A moment bootstrap for the spinless t–V model on a chain with four-rings and four sites per cell at n = 1/2

Spinless fermions move on an infinite one-dimensional lattice with sites A, B, C and D in each cell. Each cell's bonds, with the far end's cell offset in brackets, are of four types:
  α: A–B
  β: B–D
  γ: C–D
  δ: A–B(1), B–A(1)
Coordination numbers are 3 for A, 4 for B, 1 for C, and 2 for D.

  H = Σ_bonds [−t T_ij + V q_i q_j],

with T_ij = c†_i c_j + h.c. and q_i = n_i − ½. Here t = 1 and V = 1. There are n = 1/2 fermions per site, or 2 per cell, and e is the ground-state energy per site. Which families of operators raise the lower bound on e most?

Bounds on e are rounded outwards (lower ones down, upper ones up), and a tiny safety margin can shift even round values. Gaps and percentages come from the rounded bounds.

For any operators O_a, the matrix ⟨O_a† O_b⟩ is positive semidefinite. The expectation values (moments) of a ground state averaged over the symmetries of H, particle–hole included, obey this. So the least energy of all symmetric moments that do, and that have the given density, is a lower bound, which a sum of squares certifies. Sites are named by position, so B1 is site B of cell 1. The equations of motion
  [c(A1), H] = −[c(B0) + c(B1) + c(B2)] + [q(B0) + q(B1) + q(B2)] c(A1),
  [c(B1), H] = −[c(A0) + c(A1) + c(D1) + c(A2)] + [q(A0) + q(A1) + q(D1) + q(A2)] c(B1),
  [c(C0), H] = −c(D0) + q(D0) c(C0)
suggest which O to try.

Positive density matrices on single bonds, kept throughout, give e ≥ −1.5626. At that optimum the amplitudes g = ⟨c†_i c_j⟩ around site B have Σg² = 4 × 0.500² ≈ 1.000, above Pauli's limit ⟨n⟩(1 − ⟨n⟩) = 0.500 × 0.500 ≈ 0.250. Operators are taken from windows: those of radius 0 to 6, counted in bonds, around the sites A0 B1 hold 2, 7, 14, 22, 30, 38 and 46 sites. Taking as O every c_i and c†_i in the largest window gives −0.9794. With windows of radius 0, 1, 2, 3, 5 and 6 this bound is −1.5626, −1.0626, −0.9898, −0.9833, −0.9801 and −0.9794.

Upper bounds come from trial states. Uncorrelated sites, filled at random, have energy 0. A Hartree–Fock state with about equal densities on equivalent sites gives e ≤ −0.7743. Matrix-product states of bond dimension 16, 40 and 100 give e ≤ −0.7798, −0.7824 and −0.7826. A gap is the distance from a lower bound to −0.7826, relative to the energy 0.7826 gained over the uncorrelated sites.

Each round now tries every remaining family and keeps the best. One-site operators fill the window of radius 4, and the others that of radius 3, which has 26 bonds. Here a pair i, j is a bond; a triple i, j, k is any three connected sites; l is two bonds from i. Adjoints are included. The 6-site ρ is the density matrix of the sites A0 B0 C0 D0 A1 B1. A ground state also has ⟨[H, O]⟩ = 0, which is tried for number-conserving O of low degree whose equation needs no new moments. Trials above a size limit were skipped. Each entry is the rise of the rounded lower bound, in percent of the distance 0.1968 from −0.9794 to the upper bound, and 0 stands for anything under 0.05.
family | new moments at first | round 1 | round 2 | round 3 | round 4 | round 5
{n_i, c†_i c_j} | 215 | 60.6 | 0.7 | 0.1 | 0.2 | kept
c_i c_j | 76 | 0 | 0 | 0 | 0 | 0
q_i c_j | 285 | 88.9 | kept | kept | kept | kept
q_i q_j | 75 | 0 | 0 | 0 | 0 | not tried
c†_i c_j c_k | 1437 | 0 | not tried | not tried | not tried | not tried
q_i q_j c_k | 1496 | 82.6 | not tried | not tried | not tried | not tried
c_i c_j c_k | 169 | 0 | 0.1 | 0 | 0 | 0
c_i c_l | 180 | 0 | 0 | 0 | 0 | 0
q_i c_l | 597 | 0 | 3.8 | kept | kept | kept
6-site ρ | 232 | 55.4 | 0.3 | 0.3 | 0.1 | 0.2
⟨[H, O]⟩ = 0 | 0 | no equations | 0.3 | 0.5 | kept | kept
Once q_i c_j is in, the gain from q_i c_l grows from 0% to 3.8%. Most of what {n_i, c†_i c_j} offered in round 1 is also supplied by q_i c_j. Most of what 6-site ρ offered in round 1 is also supplied by q_i c_j.

In the ladder each row adds to those above it. The last columns are some uncertified means at one optimum. Sums and limits use their unrounded values.
added | moments | largest matrix | seconds for this solve alone | lower bound | gap | T_ij on α | T_ij on β | q_i q_j on β | T_ij on δ | q_i q_j on δ | Σg² | Pauli's limit
bonds only | 8 | 2 | <0.1 | −1.5626 | 99.7% | 1.000 | 1.000 | −0.250 | 1.000 | −0.250 | 1.000 | 0.250
c_i | 54 | 46 | <0.1 | −0.9794 | 25% | 0.332 | 0.417 | −0.250 | 0.510 | −0.250 | 0.201 | 0.250
q_i c_j | 339 | 98 | 0.2 | −0.8044 | 2.8% | 0.324 | 0.360 | −0.071 | 0.477 | −0.134 | 0.173 | 0.250
q_i c_l | 1265 | 178 | 2 | −0.7969 | 1.8% | 0.306 | 0.358 | −0.067 | 0.486 | −0.126 | 0.174 | 0.250
⟨[H, O]⟩ = 0 | 1265 | 178 | 2 | −0.7960 | 1.7% | 0.305 | 0.336 | −0.059 | 0.491 | −0.127 | 0.172 | 0.250
{n_i, c†_i c_j} | 1450 | 178 | 2 | −0.7956 | 1.7% | 0.304 | 0.337 | −0.058 | 0.493 | −0.126 | 0.173 | 0.250
6-site ρ | 1597 | 178 | 3 | −0.7953 | 1.6% | 0.304 | 0.339 | −0.059 | 0.493 | −0.125 | 0.174 | 0.250

From the bound −0.7953 after round 5, leaving out c_i costs 0.0380; q_i c_j costs 0.0141; q_i c_l costs 0.0061; ⟨[H, O]⟩ = 0 costs 0.0009; {n_i, c†_i c_j} costs 0.0005; 6-site ρ costs 0.0003.

The gap 0.0127 of the best bound splits among the terms of H by the difference of their uncertified means:
term | coefficient per site | mean in the bound | in the best trial state | part of the gap
T_ij on α bonds | −0.25 | 0.30407 | 0.30777 | −0.00093
q_i q_j on α bonds | 0.25 | −0.09393 | −0.07584 | 0.00452
T_ij on β bonds | −0.25 | 0.33864 | 0.36226 | −0.00591
q_i q_j on β bonds | 0.25 | −0.05910 | −0.06136 | −0.00057
T_ij on γ bonds | −0.25 | 0.92461 | 0.91310 | 0.00288
q_i q_j on γ bonds | 0.25 | −0.22324 | −0.21790 | 0.00134
T_ij on δ bonds | −0.5 | 0.49344 | 0.49051 | 0.00147
q_i q_j on δ bonds | 0.5 | −0.12530 | −0.10569 | 0.00981
These approximate parts add up to 0.01261.

Result: −0.7953 ≤ e ≤ −0.7826, a gap of 1.6%. The best mean-field energy found, −0.7743, is too high by 0.0083 to 0.0210.